7 repelling beads joined by 8 springs

Classical beads a to g move in three dimensions. Each of the springs ab, bc, bd, cd, ce, de, ef, eg has the energy r²/2, and each of the 21 pairs of beads adds 1/r², r being their distance. Springs can cross. Enclose the lowest energy E₀.

Bounds are rounded outwards (lower ones down, upper ones up), the best c down, and energies in other dimensions up. Gaps come from the printed bounds.

For any w > 0, 1/r² ≥ m(w) − wr²/2 with m = √(2w), and equality at w = 2/r⁴. Giving each pair a weight w leaves Σ m(w) plus a quadratic form in the positions, with the matrix Ω = L − L(w), where L is the springs' graph Laplacian and L(w) that of the weights. So Ω ⪰ 0 proves E₀ ≥ Σ m(w).

Equal weights. The degrees are 1, 3, 3, 3, 4, 1, 1, and det(λ − L) = λ(λ − 1)(λ − 4)(λ⁴ − 11λ³ + 38λ² − 44λ + 14). Its lowest nonzero root, 0.514, must cover the eigenvalue 7w of L(w), so w = 0.07342 (rounded down) and E₀ ≥ 8.04.

Paths. There are 8, 8, 3, 2 pairs at graph distances D = 1, 2, 3, 4. Try w = c/D⁴. By Cauchy–Schwarz a pair's r² is at most D times the sum of r² along a shortest path, so it loads each spring there by c/D³, shared equally among such paths. The loads, divided by c, are
ef eg: 1 + 3/8 + 1/27 + 1/64 = 1.4277
ce de: 1 + (5/2)/8 + (3/2)/27 + 1/64 = 1.3837
ab: 1 + 2/8 + 1/27 + 2/64 = 1.3183
bc bd: 1 + (3/2)/8 + (3/2)/27 + 1/64 = 1.2587
cd: 1
Loads up to 1 keep Ω ⪰ 0, so c ≈ 0.7004. The unrounded c gives m ≈ 1.1836, 0.2959, 0.1315, 0.0740 and E₀ ≥ 12.37. Testing Ω directly allows c = 0.7536, for 12.83.

Free weights. E is convex in the Gram matrix of the beads, so its minimum in 6 dimensions is easy to find, and its unrounded distances give the best w, here rounded down.
pairs | D | r | w | m
ab | 1 | 1.282 | 0.74 | 1.21655
bc bd | 1 | 1.280 | 0.744 | 1.21984
cd | 1 | 1.132 | 1.21 | 1.55563
ce de | 1 | 1.327 | 0.644 | 1.13490
ef eg | 1 | 1.339 | 0.621 | 1.11445
ac ad | 2 | 2.495 | 0.0516 | 0.32125
be | 2 | 2.349 | 0.0657 | 0.36249
cf cg df dg | 2 | 2.376 | 0.0627 | 0.35412
fg | 2 | 2.036 | 0.116 | 0.48166
ae | 3 | 3.631 | 0.0115 | 0.15166
bf bg | 3 | 3.376 | 0.0153 | 0.17493
af ag | 4 | 4.615 | 0.00441 | 0.09391
Ω has the diagonal 0.136, 0.676, 0.225, 0.225, 1.393, 0.118, 0.118, and exact elimination finds only the positive pivots 0.136, 0.180, 0.07, 0.03, 0.01, 0.0009. So E₀ ≥ 13.303. Weights of 14 digits (<0.01 s) give 13.313721, and with the best of 150 descents in 3D,
13.313721 ≤ E₀ ≤ 13.313722.

Relative to the upper bound, the gap is 40% with equal weights, 7.1% with paths, 3.6% with the best c and under 0.0001% with free weights. The relaxed optimum spans 3 dimensions (numerically), with Σx² = 16.8, 2.07, 0.641 along its principal axes. The best energies found in 1D (16.1141) and in 2D (13.3422) obey the same bound.